Lowest energy at 10 flux quanta per cell in a hexagonal lattice with plane group p6

A spinless charge in the infinite plane has H = (−i∇ − A)² + V, with

V = −0.05 C₁ − 0.05 C₂
C₁ = cos x + cos y + cos(x − y)
C₂ = cos(3x − y) + cos(2x − 3y) + cos(x + 2y)

The coordinates are the phases bᵢ·r of the cell's reciprocal basis, so ∇² = ∂x² + ∂x∂y + ∂y², with energies in units of ħ²b₁²/2m. Reciprocal vectors G = (h, j) have integer entries, and |G|² = h² + hj + j². Lengths are in units of 1/b₁. The field B = curl A is uniform, and B times the cell's area is 2π × 10. Bound the bottom E₀ of the spectrum.

Bounds are rounded outwards (lower ones down, upper ones up) unless marked ≈, and the factors exp(−X/2) and √(1 − exp(−X)) below are rounded up. Percentages come from the printed numbers.

The cell's area is 4π²/√0.75, so B ≈ 1.3783222, and without V the Landau levels are (2n + 1)B. Term by term, V ≥ v = −(0.05×3 + 0.05×3) = −0.3. Hence E₀ ≥ B + v ≥ 1.078. By the diamagnetic inequality, E₀ is also at least its value with no field, which plane waves put above −0.005. To mix the two, let K = (−i∇ − A)² ≥ B and write H = 0.9K + (0.1K + V). The bracket is at least the bottom of −0.1∇² + V, which plane waves put above −0.057. So E₀ ≥ 0.9B − 0.057 ≥ 1.183, better than either.

Let P project on the lowest Landau level. It turns a wave exp(iG·r) into exp(−X/2) times a unitary, with X = |G|²/2B. These are the waves of V and V²:

wave | G² | sum of coefficients' sizes ≤ | X | exp(−X/2) ≤
C₁ | 1 | 3 | 0.363 | 0.835
C₂ | 7 | 3 | 2.54 | 0.281
C₃ = cos(2x − y) + cos(x − 2y) + cos(x + y) | 3 | 3 | 1.088 | 0.581
C₄ = cos 2x + cos 2y + cos(2x − 2y) | 4 | 3 | 1.45 | 0.485
C₅ = cos(3x − 2y) + cos(2x + y) + cos(x − 3y) | 7 | 3 | 2.54 | 0.281
C₆ = cos 3x + cos 3y + cos(3x − 3y) | 9 | 3 | 3.26 | 0.196
C₇ = cos(4x − 2y) + cos(2x − 4y) + cos(2x + 2y) | 12 | 3 | 4.35 | 0.114
C₈ = cos(4x − y) + cos(3x − 4y) + cos(x + 3y) | 13 | 3 | 4.72 | 0.095
C₉ = cos(5x − 4y) + cos(4x + y) + cos(x − 5y) | 21 | 3 | 7.62 | 0.023
C₁₀ = cos(6x − 2y) + cos(4x − 6y) + cos(2x + 4y) | 28 | 3 | 10.2 | 0.007

So ‖PVP‖ ≤ 0.15×0.835 + 0.15×0.281 = 0.1674. Each wave leaks out of the level with amplitude √(1 − exp(−X)), so the squared coupling to higher levels is at most (0.15×0.552 + 0.15×0.96)² ≤ 0.0515. It's also at most ‖PV²P‖, and
V² = 0.0075 + 0.0025 C₁ + 0.0025 C₂ + 0.005 C₃ + 0.00375 C₄ + 0.0025 C₅ + 0.0025 C₆ + 0.0025 C₇ + 0.0025 C₈ + 0.0025 C₉ + 0.00125 C₁₀
makes that at most 0.0075 + 0.0075×0.835 + 0.0075×0.281 + 0.015×0.581 + 0.01125×0.485 + 0.0075×0.281 + 0.0075×0.196 + 0.0075×0.114 + 0.0075×0.095 + 0.0075×0.023 + 0.00375×0.007 ≤ 0.0354. The two blocks of H are at least B − 0.1674 ≥ 1.2109 and 3B + v ≥ 3.8349. The 2×2 matrix with that diagonal and squared coupling 0.0354 gives E₀ ≥ 1.197, the best so far. From above, the level's Gaussian state damps each wave by exp(−X). Centred at (0, 0)π, where C₁ ≈ 3.00 and C₂ ≈ 3.00, it gives E₀ ≤ 1.263.

The unitaries for (1, 0) and (0, 1) commute up to exp(±2πi × 1/10), so they reduce to 10×10 clock and shift matrices, times phases exp(iθ₁) and exp(iθ₂). Now let P keep N levels. At each θ, Ritz's method gives an upper bound. Any E < (2N + 1)B + v is a lower one if no eigenvalue falls below it on subtracting [PV²P − (PVP)²]/[(2N + 1)B + v − E] (Schur). The best state's energy is stationary in θ, so a grid of half-spacing δ misses it by at most ½Σ|V(G)|(|h| + |j|)²δ² ≈ 1.40δ², an allowance that the lower bounds include.

N | (2N + 1)B + v | E₀ ≥ | E₀ ≤ | width/(B − E₀) | allowance for θ | time
1 | 3.83 | 1.2584 | 1.2618 | 2.9% | 4.7×10⁻⁵ | 1.7 s
2 | 6.59 | 1.25932 | 1.26015 | 0.70% | 4.7×10⁻⁵ | 2.8 s
4 | 12.10 | 1.25948 | 1.25960 | 0.10% | 4.7×10⁻⁵ | 8.6 s
8 | 23.13 | 1.259491 | 1.259541 | 0.042% | 4.7×10⁻⁵ | 25 s

So 1.259491 ≤ E₀ ≤ 1.259541, and the lattice lowers the energy by between 0.118781 and 0.118832. The lowest level's upper bound alone finds 98% of the proved 0.118781. At other fields:

flux quanta | B | E₀ | B − E₀
0 | 0 | [−0.005, −0.004] | [0.004, 0.005]
5 | 0.6892 | [0.611, 0.612] | [0.077, 0.079]
10 | 1.3783222 | [1.259491, 1.259541] | [0.118781, 0.118832]
20 | 2.7566 | [2.588, 2.589] | [0.167, 0.169]